³⁶Cl in the d3/2–f7/2 shell model with a surface delta force, spin 2

³⁶Cl is modelled as one proton and three neutrons outside an inert ³²S core, in the finite basis of the orbits 0d3/2 and 0f7/2 at ε = 0 and 2.9 MeV. They interact only through the surface delta force −4πA δ(Ω₁₂), with all radial integrals set to 1 and A = 0.5 MeV for pairs of isospin 0 and 0.4 MeV for isospin 1. Bound E, the lowest of the 37 levels with spin I = 2 and either parity.

Bounds are rounded outwards (lower ones down, upper ones up). Gaps come from the printed numbers.

Diagonal elements of the interaction V, in MeV:
d3/2–d3/2, J = 0…3: −0.80, −0.60, −0.16, −0.60
d3/2–f7/2, J = 2…5: −1.71, −0.57, −0.38, −0.73 (T = 0) and 0, −0.15, 0, −0.48 (T = 1)
f7/2–f7/2, J = 0…7: −1.60, −1.05, −0.38, −0.49, −0.19, −0.47, −0.09, −0.82
Between J = 0 pairs in d3/2, f7/2, V ≈ [−0.80, −1.13; −1.13, −1.60].

Average over all determinants of protons (d3/2)¹, neutrons (d3/2)³. Pair counts times means of the unrounded V, isospin 0 then 1, are 1.875·(−0.6000) + 4.125·(−0.2667) for d3/2–d3/2. With Σε = 0, this centroid, taken without regard to spin, is −2.23.

H is the sum over 6 pairs of V + (ε₁ + ε₂)/3, whose lowest eigenvalues, with their (J, T), are at least −1.499 (0⁺, 1), −0.872 (1⁺, 0), −0.748 (2⁻, 0) and −0.627 (3⁺, 0). So E ≥ 6·(−1.499) ≥ −9.00. By Yang's bound one pair state holds at most 4·22/(2·24) = 11/6 pairs, so filling the multiplets gives E ≥ (11/2)·(−1.499) + (1/2)·(−0.872) ≥ −8.69.

Minimizing ⟨H⟩ over two-body density matrices that obey necessary conditions gives a lower bound. Coupled to good angular momentum, the matrix has 24 entries, with ⟨I²⟩ = 6 (which fixes the spin only on average) and ⟨T²⟩ ≥ 2. D, Q and G require ⟨O†O⟩ ≥ 0 for O = aa, a†a† and a†a, and T1 and T2 require ⟨O†O + OO†⟩ ≥ 0 for a†a†a† and a†a†a, in blocks labelled by the rank, parity and isospin of O. Where a row's optimum clearly violates a block not yet imposed, one is named. The last row gives up isospin averaging, to fix exactly Z = 1 valence proton.
conditions | blocks, largest size | E ≥ | gap | violated eigenvalue | time
D | 16, 2 | −5.66 | 117% | G(3⁺, 0): −0.45 | 10 ms
DQ | 32, 2 | −5.66 | 117% | G(3⁺, 0): −0.45 | 20 ms
DG | 40, 2 | −3.85 | 42% | T2(5/2⁺, 1/2): −0.023 | 20 ms
DQG | 56, 2 | −3.85 | 42% | T2(5/2⁺, 1/2): −0.023 | 40 ms
+T1 | 89, 7 | −3.85 | 42% | T2(5/2⁺, 1/2): −0.023 | 80 ms
+T2 | 128, 20 | −3.64 | 33% | – | 0.1 s
+sharp Z | 142, 40 | −3.02 | 7.1% | – | 0.7 s
From above, diagonalization in the better parity sector (119 states, 20 ms) gives −2.85. So −3.02 ≤ E ≤ −2.85 MeV, with the lower bound from the +sharp Z row, whose own certificate isn't printed. Gaps to that upper bound are shares of 2.40 MeV, the depth of V's lowest eigenvalue.

In the trial state, the DQG certificate's squares make up its gap of 1.00 MeV (G 82%, D 18%). Of its 24 G blocks, these matter most. Listed, from unrounded values, are the lowest eigenvalue at the DQ optimum, the MeV lost if the block is dropped, its squares' value in the trial state, and the main transitions in its leading square.
block | eigenvalue | loss | value | transitions
(3⁺, 0) | −0.45 | 0.44 | 0.53 | 64% d3/2→d3/2, 36% f7/2→f7/2
(2⁻, 0) | −0.08 | 0.099 | 0.06 | 95% f7/2→d3/2, 5% d3/2→f7/2
(5⁻, 0) | −0.08 | 0.053 | 0.10 | 92% f7/2→d3/2, 8% d3/2→f7/2
(1⁺, 0) | −0.28 | 0.031 | 0.07 | 79% f7/2→f7/2, 21% d3/2→d3/2

The orbits' occupations (uncertified), and the number of pairs in the fullest J = 0 isotriplet:
optimum | d3/2 | f7/2 | pairs
DQ | 3.05 | 0.95 | 4.00
DQG | 3.54 | 0.46 | 1.91
+T1 | 3.54 | 0.46 | 1.91
+T2 | 3.59 | 0.41 | 1.79
diagonalization | 3.86 | 0.14 | 0.98

With ⟨H⟩ ≤ −2.84 (just above the upper bound) added, the last rung proves that the lowest state has, on average, 3.26 to 3.94 nucleons in d3/2 and 0.06 to 0.74 in f7/2. So d3/2 holds at least 0.06 fewer than the 4 of simple filling.